Lowest level of a polyomino of 13 squares with free and attractive walls

· · A · ·
B C D · ·
E F G H I
J K L M ·

In the union of these 13 unit squares, a particle has the energy ∫|∇ψ|² + ∮αψ², so that ∂ψ/∂n + αψ = 0 on the boundary. Here α = −1 along the top of A, the top of HI and the bottom of I; and α = 0 (free, or Neumann) on every other wall. Bound the lowest eigenvalue λ, in the continuum. Where is the coarse lower bound's slack?

Bounds are rounded outwards (lower ones down, upper ones up). Gaps come from the printed bounds.

A constant ψ gives λ ≤ (−1×4)/13 = −4/13. Along a straight run of squares, the energy per unit probability is at least the lowest level of an interval with the same length and end coefficients.

direction | runs | length | α at the ends | level ≥
along x | A | 1 | 0, 0 | 0
along x | BCD | 3 | 0, 0 | 0
along x | EFGHI | 5 | 0, 0 | 0
along x | JKLM | 4 | 0, 0 | 0
along y | ADGL | 4 | −1, 0 | −1.002
along y | BEJ, CFK | 3 | 0, 0 | 0
along y | HM | 2 | −1, 0 | −1.067
along y | I | 1 | −1, −1 | −2.383

No square's two runs are cheaper than I's, so slicing gives λ ≥ −2.383.

From above, try a piecewise bilinear ψ with these corner values:

 ·  ·  2  2  ·  ·
 0  0  1  1  ·  ·
 0  0  1  4 16 19
 0  0  1  3  8 19
 0  0  1  2  2  ·

Summed over A to M, ∫|∇ψ|² = (6 + 0 + 6 + 36 + 0 + 6 + 40 + 604 + 454 + 0 + 6 + 16 + 136)/6 = 655/3 and ∫ψ² = (84 + 0 + 12 + 126 + 0 + 12 + 202 + 2452 + 8860 + 0 + 12 + 118 + 568)/36 = 6223/18. The integral of ψ² is 1846/3 where α = −1. So λ ≤ −7146/6223 ≤ −1.148.

Hersch's method gives each shared edge its own number p, and adds p∫ψ² over that edge to the energy on one side and −p∫ψ² on the other, which changes nothing in total. Each square then separates into intervals with these Robin coefficients at their ends (α at walls), and λ is at least the lowest square's level. The table gives each interval's two coefficients and its ground state, with rounded constants and coordinates measured within the square, and adds up the exact levels, each rounded down.

square | x ends: ground state | y ends: ground state | level ≥
A | (0, 0): 1 | (−0.3, −1): cosh(1.28y − 0.24) | −1.646
B | (0, −1.06): cosh(1.25x) | (−0.08, 0): cosh(0.287(1−y)) | −1.562 − 0.083 = −1.645
C | (1.06, −1.2): cosh(1.21x + 1.3) | (−0.16, 0): cosh(0.411(1−y)) | −1.475 − 0.169 = −1.644
D | (1.2, 0): cos(0.918(1−x)) | (−1.49, 0.3): cosh(1.58(1−y) + 0.19) | 0.842 − 2.493 = −1.651
E | (0, −1.1): cosh(1.28x) | (−0.07, 0.08): cos(0.0662y + 0.81) | −1.647 + 0.004 = −1.643
F | (1.1, −1.29): cosh(1.31x + 1.2) | (−0.09, 0.16): cos(0.233y + 0.37) | −1.707 + 0.054 = −1.653
G | (1.29, −1.86): cosh(1.88x + 0.84) | (0.82, 1.49): cos(1.37y − 0.54) | −3.521 + 1.871 = −1.650
H | (1.86, −0.98): sinh(0.858x + 0.50) | (1.37, −1): sinh(0.946y + 0.85) | −0.737 − 0.896 = −1.633
I | (0.98, 0): cos(0.854(1−x)) | (−1, −1): cosh(1.54y − 0.77) | 0.729 − 2.383 = −1.654
J | (0, −1.13): cosh(1.31x) | (0, 0.07): cos(0.262y) | −1.712 + 0.068 = −1.644
K | (1.13, −1.3): cosh(1.31x + 1.3) | (0, 0.09): cos(0.296y) | −1.728 + 0.087 = −1.641
L | (1.3, −0.84): sinh(0.742x + 0.65) | (0, −0.82): cosh(1.05y) | −0.551 − 1.101 = −1.652
M | (0.84, 0): cos(0.806(1−x)) | (0, −1.37): cosh(1.51y) | 0.649 − 2.282 = −1.633

Hence λ ≥ −1.654, set by I. Subdividing tightens this. Each row below uses the optimal p on its grid for the lower bound, and Rayleigh–Ritz with piecewise biquadratic functions for the upper one. Graded parts grow as 1:3:5:… from both ends.

parts per side | numbers p | functions | lower | upper | gap/(−upper) | time
1 | 17 | 71 | −1.649 | −1.526 | 8.1% | 10 ms
2 equal | 86 | 245 | −1.594 | −1.543 | 3.3% | 30 ms
4 graded | 380 | 905 | −1.566 | −1.551 | 0.97% | 60 ms
8 graded | 1592 | 3473 | −1.5569 | −1.5532 | 0.24% | 0.2 s
16 graded | 6512 | 13601 | −1.55444 | −1.55351 | 0.060% | 1.0 s

With undivided squares, the best p makes all 13 levels equal, and their Lagrange multipliers act as probabilities. On the best trial state the 13 inequalities have a total slack of −1.55351 − (−1.649) ≈ 0.095. The shares, uncertified, are:

square | multiplier | trial probability | slack
I | 79.0% | 79.1% | 42.7%
H | 17.5% | 16.3% | 36.0%
M | 1.7% | 2.7% | 14.2%
G | 0.9% | 0.9% | 3.9%
D | 0.2% | 0.3% | 2.8%
the other eight together | 0.7% | 0.7% | 0.4%